Building the Kantorovich potential of three electrons on 9 sites of a square lattice

A finite lattice model has three electrons, at most one per site. The sites are A (1,0), B (0,1), C (1,1), D (2,1), E (3,1), F (0,2), G (1,2), H (2,2), J (3,2):

    A
  B C D E
  F G H J

The softened Coulomb pair energy 300/√(r² + 4) is rounded to w = 134, 122, 106, 100, 87, 83, 80 at squared distances r² = 1, 2, 4, 5, 8, 9, 10. The mean occupations are ρ = A 0.2, B 0.2, C 0.6, D 0.6, E 0.2, F 0.1, G 0.5, H 0.5, J 0.1. A plan is a mixture of configurations (lists of occupied sites) with these means, and V is the least mean repulsion of any plan. No quantum state with these occupations has less.

The pair energies are
    B   C   D   E   F   G   H   J
A 122 134 122 100 100 106 100  87
B     134 106  83 134 122 100  80
C         134 106 122 134 122 100
D             134 100 122 134 122
E                  80 100 122 134
F                     134 106  83
G                         134 106
H                             134

Given any potential u on the sites, call a configuration's repulsion minus its sum of u its net energy. If c is the lowest of the 84 net energies, averaging gives V ≥ c + Σ u_i ρ_i. Start from the Hartree potential Σ_{j≠i} w_ij ρ_j, rounded: u = A 320, B 317, C 305, D 303, E 313, F 324, G 310, H 309, J 322. The lowest is AFJ, with c = 270 − 320 − 324 − 322 = −696, so V ≥ −696 + 928.9 = 232.9.

If every lowest configuration has at most k electrons in a set S, but ρ(S) > k, raising u on S by δ gains δ(ρ(S) − k), until a fuller configuration ties. Each step scans many sets for an S with a large gain. It lists the configurations that are lowest, then one that ties with them soonest and its present net energy. A site written twice counts double, and is raised by 2δ.
1. S = CDGH has ρ = 2.2 but gets none from AFJ. AGJ has 1 there, at 299 − 320 − 310 − 322 = −653, so δ = 43. Now u = (320, 317, 348, 346, 313, 324, 353, 352, 322), c = −696, V ≥ 327.5.
2. S = CDEGH has ρ = 2.4 but gets at most 1 from AFJ, AGJ. AGH has 2 there, at 340 − 320 − 353 − 352 = −685, so δ = 11. Now u = (320, 317, 359, 357, 324, 324, 364, 363, 322), c = −707, V ≥ 342.9.
3. S = ACD has ρ = 1.4 but gets 1 from AGH, AGJ, CEG. ADG has 2 there, at 350 − 320 − 357 − 364 = −691, so δ = 16. Now u = (336, 317, 375, 373, 324, 324, 364, 363, 322), c = −723, V ≥ 349.3.
4. S = B has ρ = 0.2 but gets none from ADG, AGH, AGJ, CEG. BDH has 1 there, at 340 − 317 − 373 − 363 = −713, so δ = 10. Now u = (336, 327, 375, 373, 324, 324, 364, 363, 322), c = −723, V ≥ 351.3.
5. S = CFHJ has ρ = 1.3 but gets at most 1 from ADG, AGH, AGJ, BDH, CEG. CDH has 2 there, at 390 − 375 − 373 − 363 = −721, so δ = 2. Now u = (336, 327, 377, 373, 324, 326, 364, 365, 324), c = −725, V ≥ 351.9.
6. S = ABCF has ρ = 1.1 but gets 1 from AGH, AGJ, BDH, CDH, CEG, CGJ. ACH has 2 there, at 356 − 336 − 377 − 365 = −722, so δ = 3. Now u = (339, 330, 380, 373, 324, 329, 364, 365, 324), c = −728, V ≥ 352.2.
7. S = DFG has ρ = 1.2 but gets at most 1 from ACH, AGH, AGJ, BDH, CDH, CEG, CFJ, CGJ. CDG has 2 there, at 390 − 380 − 373 − 364 = −727, so δ = 1. Now u = (339, 330, 380, 374, 324, 330, 365, 365, 324), c = −729, V ≥ 352.4.
8. S = AABCDEF has ρ = 2.1 but gets at most 2 from AGH, AGJ, BDH, CDG, CDH, CEG, CFJ, CGJ, DFH. ACH has 3 there, at 356 − 339 − 380 − 365 = −728, so δ = 1. Now u = (341, 331, 381, 375, 325, 331, 365, 365, 324), c = −731, V ≥ 352.5.

The lowest configurations can now be mixed into ρ, and such a plan attains the bound:
probability | configuration | repulsion | sum of u
0.2 | BDH | 106 + 100 + 134 = 340 | 1071
0.2 | CDH | 134 + 122 + 134 = 390 | 1121
0.2 | CEG | 106 + 134 + 100 = 340 | 1071
0.1 | ADG | 122 + 106 + 122 = 350 | 1081
0.1 | AGH | 106 + 100 + 134 = 340 | 1071
0.1 | CDG | 134 + 134 + 122 = 390 | 1121
0.1 | CFJ | 122 + 100 + 83 = 305 | 1036
Hence V = 0.2·340 + 0.2·390 + 0.2·340 + 0.1·350 + 0.1·340 + 0.1·390 + 0.1·305 = 352.5, which is 112.13 below the mean field, Σ_{i<j} w_ij ρ_i ρ_j = 464.63. Relative to that 112.13, the gap was 107% initially, 8.6% after step 2, 1.1% after step 4, 0.27% after step 6 and 0.089% after step 7.

A state with this density exceeds V by its mean net energy above c. The next configurations are CGJ (1 above), CEF (2 above), CFH (4 above), AFJ (5 above), ACJ (6 above) and ADF (6 above), which ties with three others. So any state with this density, quantum or classical, whose repulsion is at most 352.6 has at least 90% of its probability on the twelve lowest ones.